Building the Kantorovich potential of six electrons on 11 sites of a simple cubic lattice

A finite lattice model has six electrons, at most one per site. The sites are A (0,1,0), B (0,2,0), C (0,0,1), D (0,1,1), E (1,1,1), F (0,2,1), G (1,2,1), H (0,1,2), J (1,1,2), K (0,2,2), L (0,2,3). The Coulomb pair energy 60/r is rounded to w = 60, 42, 35, 30, 27, 24, 21, 20, 19 at squared distances r² = 1, 2, 3, 4, 5, 6, 8, 9, 10. The mean occupations are ρ = A 0.5, B 0.4, C 0.5, D 0.7, E 0.9, F 0.5, G 0.7, H 0.4, J 0.7, K 0.4, L 0.3. A plan is a mixture of configurations (lists of occupied sites) with these means, and V is the least mean repulsion of any plan. No quantum state with these occupations has less.

The pair energies are
   B  C  D  E  F  G  H  J  K  L
A 60 42 60 42 42 35 30 27 27 19
B    27 42 35 60 42 27 24 30 20
C       60 42 30 27 42 35 27 21
D          60 60 42 60 42 42 27
E             42 60 42 60 35 24
F                60 42 35 60 30
G                   35 42 42 27
H                      60 60 42
J                         42 35
K                            60

Given any potential u on the sites, call a configuration's repulsion minus its sum of u its net energy. If c is the lowest of the 462 net energies, averaging gives V ≥ c + Σ u_i ρ_i. Start from the Fermi–Amaldi potential, 5/6 of Σ_{j≠i} w_ij ρ_j, rounded: u = A 181, B 175, C 170, D 224, E 201, F 213, G 191, H 209, J 185, K 192, L 140. The lowest are ACEFHL, BCEFHL, with c = 532 − 181 − 170 − 201 − 213 − 209 − 140 = −582, so V ≥ −582 + 1155.3 = 573.3.

If every lowest configuration has at most k electrons in a set S, but ρ(S) > k, raising u on S by δ gains δ(ρ(S) − k), until a fuller configuration ties. Each step scans many sets for an S with a large gain. It lists the configurations that are lowest, then one that ties with them soonest and its present net energy. A site written twice counts double, and is raised by 2δ.
1. S = DEHJ has ρ = 2.7 but gets 2 from ACEFHL, BCEFHL. BDEHJL has 4 there, at 600 − 175 − 224 − 201 − 209 − 185 − 140 = −534, so δ = 48/2 = 24. Now u = (181, 175, 170, 248, 225, 213, 191, 233, 209, 192, 140), c = −630, V ≥ 590.1.
2. S = ACDEGJ has ρ = 4 but gets at most 3 from ACEFHL, BCEFHL, BDEHJL. BCDGJL has 4 there, at 513 − 175 − 170 − 248 − 191 − 209 − 140 = −620, so δ = 10. Now u = (191, 175, 180, 258, 235, 213, 201, 233, 219, 192, 140), c = −660, V ≥ 600.1.
3. S = EFGK has ρ = 2.5 but gets at most 2 from ACEFHL, BCDGJL, BDEHJL. ACEGHK has 3 there, at 588 − 191 − 180 − 235 − 201 − 233 − 192 = −644, so δ = 16. Now u = (191, 175, 180, 258, 251, 229, 217, 233, 219, 208, 140), c = −692, V ≥ 608.1.
4. S = DEFG has ρ = 2.8 but gets 2 from ACEFHL, ACEGHK. AEFGHL has 3 there, at 572 − 191 − 251 − 229 − 217 − 233 − 140 = −689, so δ = 3. Now u = (191, 175, 180, 261, 254, 232, 220, 233, 219, 208, 140), c = −698, V ≥ 610.5.
5. S = CDEFGJL has ρ = 4.3 but gets at most 4 from ACEFHL, ACEGHK, AEFGHL, BDEGHL. CEFGHL has 5 there, at 566 − 180 − 254 − 232 − 220 − 233 − 140 = −693, so δ = 5. Now u = (191, 175, 185, 266, 259, 237, 225, 233, 224, 208, 145), c = −718, V ≥ 612.
6. S = ACDEGJ has ρ = 4 but gets 3 from ACEFHL, AEFGHL, BDEGHL, CEFGHL. ACEFGH has 4 there, at 613 − 191 − 185 − 259 − 237 − 225 − 233 = −717, so δ = 1. Now u = (192, 175, 186, 267, 260, 237, 226, 233, 225, 208, 145), c = −721, V ≥ 613.
7. S = CDE has ρ = 2.1 but gets at most 2 from ACEFGH, ACEFHL, ADEFJL, AEFGHL, BCDGJK, BDEGHL, BDEGJK, CEFGHL. BCDEJK has 3 there, at 603 − 175 − 186 − 267 − 260 − 225 − 208 = −718, so δ = 3. Now u = (192, 175, 189, 270, 263, 237, 226, 233, 225, 208, 145), c = −727, V ≥ 613.3.
8. S = HJ has ρ = 1.1 but gets 1 from ACEFGH, ACEFHL, ADEFJL, BCDEJK, BCDGJK, BDEGHL, BDEGJK, CEFGHL. ACEFHJ has 2 there, at 613 − 192 − 189 − 263 − 237 − 233 − 225 = −726, so δ = 1. Now u = (192, 175, 189, 270, 263, 237, 226, 234, 226, 208, 145), c = −728, V ≥ 613.4.
9. S = ACDEGHJKL has ρ = 5.1 but gets 5 from ACEFGH, ACEFHJ, ACEFHL, ADEFJL, BCDEJK, BCDGJK, BDEGHL, BDEGJK, CEFGHL. ADEGJK has 6 there, at 658 − 192 − 270 − 263 − 226 − 226 − 208 = −727, so δ = 1. Now u = (193, 175, 190, 271, 264, 237, 227, 235, 227, 209, 146), c = −733, V ≥ 613.5.
10. S = CDDEFGHJ has ρ = 5.1 but gets at most 5 from ACEFGH, ACEFHJ, ACEFHL, ADEFJL, ADEGJK, BCDEJK, BCDGJK, BDEGHL, BDEGJK, CEFGHL. CDEFJL has 6 there, at 603 − 190 − 271 − 264 − 237 − 227 − 146 = −732, so δ = 1. Now u = (193, 175, 191, 273, 265, 238, 228, 236, 228, 209, 146), c = −738, V ≥ 613.6.

The lowest configurations can now be mixed into ρ, and such a plan attains the bound:
probability | configuration | repulsion | sum of u
0.2 | ACEFGH | 613 | 1351
0.2 | BDEGJK | 640 | 1378
0.1 | ACEFHJ | 613 | 1351
0.1 | ADEFJL | 605 | 1343
0.1 | ADEGJK | 658 | 1396
0.1 | BCDGJK | 566 | 1304
0.1 | BDEGHL | 585 | 1323
0.1 | CDEFJL | 603 | 1341
Hence V = 0.2·613 + 0.2·640 + 0.1·613 + 0.1·605 + 0.1·658 + 0.1·566 + 0.1·585 + 0.1·603 = 613.6, which is 79.66 below the mean field, Σ_{i<j} w_ij ρ_i ρ_j = 693.26. Relative to that 79.66, the gap was 51% initially, 17% after step 2, 2.0% after step 5, 0.25% after step 8 and 0.13% after step 9.

A state with this density exceeds V by its mean net energy above c. The next configurations are ACEFHL (1 above), ACEFJK (2 above), ADEGHL (2 above), CDEGJK (2 above), ACEFJL (3 above) and ACEGHK (4 above), which ties with three others. So any state with this density, quantum or classical, whose repulsion is at most 613.7 has at least 90% of its probability on the ten lowest ones.